Thermal correlation of the spin-½ transverse-field Ising antiferromagnet on the prismatic pentagonal lattice with two types of bond at T = 8

The infinite prismatic pentagonal lattice has sites A, B and C in each cell (x,y). With a bare letter meaning cell 0, the bonds of type 1 are the translates of A–B, A–B(−1,0), A–C(0,−1) and B–C; those of type 2 are the translates of C–C(1,0). Each site has Pauli matrices X, Y, Z, and H is the sum of XᵢXⱼ over bonds of type 1, 2 XᵢXⱼ over bonds of type 2 and −2 Zᵢ over sites. Bound ⟨X₁X₂⟩, where spin 1 is on C and spin 2 is on C(1,0), in any equilibrium state at temperature T = 8 that has all of H's symmetries.

Bounds are rounded outwards (lower ones down, upper ones up), unless marked "about". Gaps come from the printed numbers.

In equilibrium no local operator a can lower the free energy, which gives the energy–entropy balance ⟨a†[H,a]⟩/T ≥ ⟨a†a⟩ ln(⟨a†a⟩/⟨aa†⟩). The right side is convex, and so at least its tangent (1 + t)⟨a†a⟩ − c⟨aa†⟩ whenever c ≥ eᵗ.

Number the nearby sites 3 = A(0,1), 4 = B, 5 = C(−1,0), 6 = A(1,1), 7 = B(1,0), 8 = C(2,0). Then [H, X₁] = −4iY₁ and [H, Z₁] = −2iY₁X₃ − 2iY₁X₄ − 4iY₁X₂ − 4iY₁X₅, and so on. Symmetry, with complex conjugation, reduces the averages needed below to m₁ = ⟨X₁X₂⟩, m₂ = ⟨Z₁⟩, m₃ = ⟨X₁X₃⟩, m₄ = ⟨X₂X₃⟩, m₅ = ⟨X₂X₅⟩, m₆ = ⟨Y₁Y₂⟩, m₇ = ⟨Z₁X₂X₃⟩, m₈ = ⟨Z₁X₂X₅⟩ and m₉ = ⟨Z₁Z₂⟩. Each inequality is scaled to whole numbers.

For a lower bound:
a = Z₂ − iX₁Y₂ has ⟨a†a⟩ = 2 − 2m₁, ⟨aa†⟩ = 2 + 2m₁ and ⟨a†[H,a]⟩ = 8 − 16m₁ + 8m₂ − 8m₃ + 8m₄ + 8m₅, and with t = 3/2, c = 9/2 gives 5 + 12m₁ + m₂ − m₃ + m₄ + m₅ ≥ 0.
a = X₂ − iY₂ + X₁Z₂ has ⟨a†a⟩ = 3 − 2m₁ + 2m₂, ⟨aa†⟩ = 3 + 2m₁ − 2m₂ and ⟨a†[H,a]⟩ = 16 − 20m₁ + 16m₂ − 8m₃ + 8m₄ + 8m₅ − 4m₆ + 4m₇ + 4m₈, and with t = 3/2, c = 9/2 gives 16 + 23m₁ − 24m₂ − 2m₃ + 2m₄ + 2m₅ − m₆ + m₇ + m₈ ≥ 0.
The positive operator (1 − X₂X₃)(1 + X₁X₃) gives 1 − m₁ + m₃ − m₄ ≥ 0.
Added with weights 22, 1, 24, these make 150 + 263m₁ − 2m₂ + 24m₅ − m₆ + m₇ + m₈ ≥ 0. As no m exceeds 1 in size, m₁ ≥ −179/263, about −0.681.

For an upper bound:
a = X₁X₂ + Y₁Y₂ + Z₁Z₂ has ⟨a†a⟩ = 3 − 2m₁ − 2m₆ − 2m₉, ⟨aa†⟩ = 3 − 2m₁ − 2m₆ − 2m₉ and ⟨a†[H,a]⟩ = −16m₁ − 16m₃ + 16m₄ + 16m₅, and with t = 0, c = 1 gives −m₁ − m₃ + m₄ + m₅ ≥ 0.
a = Z₂ + iX₁Y₂ − iY₁X₂ − Z₁ has ⟨a†a⟩ = 4 + 4m₁ + 4m₆ − 4m₉, ⟨aa†⟩ = 4 − 4m₁ − 4m₆ − 4m₉ and ⟨a†[H,a]⟩ = −16 − 32m₁ − 16m₃ − 16m₄ − 16m₅ − 16m₆ + 16m₉, and with t = 1/4, c = 9/7 gives −13 − 99m₁ − 14m₃ − 14m₄ − 14m₅ − 85m₆ + 13m₉ ≥ 0.
a = Z₂ + iX₁Y₂ + iY₁X₂ + Z₁ has ⟨a†a⟩ = 4 + 4m₁ − 4m₆ + 4m₉, ⟨aa†⟩ = 4 − 4m₁ + 4m₆ + 4m₉ and ⟨a†[H,a]⟩ = −16 − 32m₁ + 32m₂ − 16m₃ − 16m₄ − 16m₅ + 16m₆ − 16m₉, and with t = 1/4, c = 9/7 gives −13 − 99m₁ + 28m₂ − 14m₃ − 14m₄ − 14m₅ + 85m₆ − 13m₉ ≥ 0.
a = X₂ − iY₂ − X₁Z₂ has ⟨a†a⟩ = 3 + 2m₁ + 2m₂, ⟨aa†⟩ = 3 − 2m₁ − 2m₂ and ⟨a†[H,a]⟩ = −12m₁ + 8m₂ − 8m₃ − 8m₄ − 8m₅ + 4m₆ − 4m₇ − 4m₈, and with t = 1/2, c = 5/3 gives 3 − 47m₁ − 32m₂ − 6m₃ − 6m₄ − 6m₅ + 3m₆ − 3m₇ − 3m₈ ≥ 0.
Added with weights 198, 6, 6, 5, these make −141 − 1621m₁ + 8m₂ − 396m₃ + 15m₆ − 15m₇ − 15m₈ ≥ 0. As no m exceeds 1 in size, m₁ ≤ 308/1621, about 0.190.

Imposing this for every a on k connected sites, at 12 equally spaced t up to ±1.1, with stationarity and positive density matrices on k + 1 sites, is a semidefinite program. Gaps are relative to the size of the last interval's midpoint, −0.250.
k | shapes of k sites | unknown averages | m₁ ≥ | m₁ ≤ | gap | time
1 | 2 | 11 | −0.995 | 0.485 | 592% | 0.3 s
2 | 3 | 55 | −0.479 | −0.067 | 165% | 0.3 s
3 | 5 | 405 | −0.340 | −0.160 | 72% | 8 s

At k = 3, the range is [−0.899, 0.910] without the balance inequalities, [−0.794, −0.150] with only the negative t, [−0.343, −0.131] with only the positive t, and [−0.356, −0.156] with four t up to ±0.9. Leaving out stationarity gives [−0.352, −0.146]. At other temperatures, with the t spaced to suit, it is [−0.068, −0.057] at T = 32, [−0.146, −0.103] at T = 16, [−0.670, −0.173] at T = 4 and [−0.839, −0.154] at T = 2.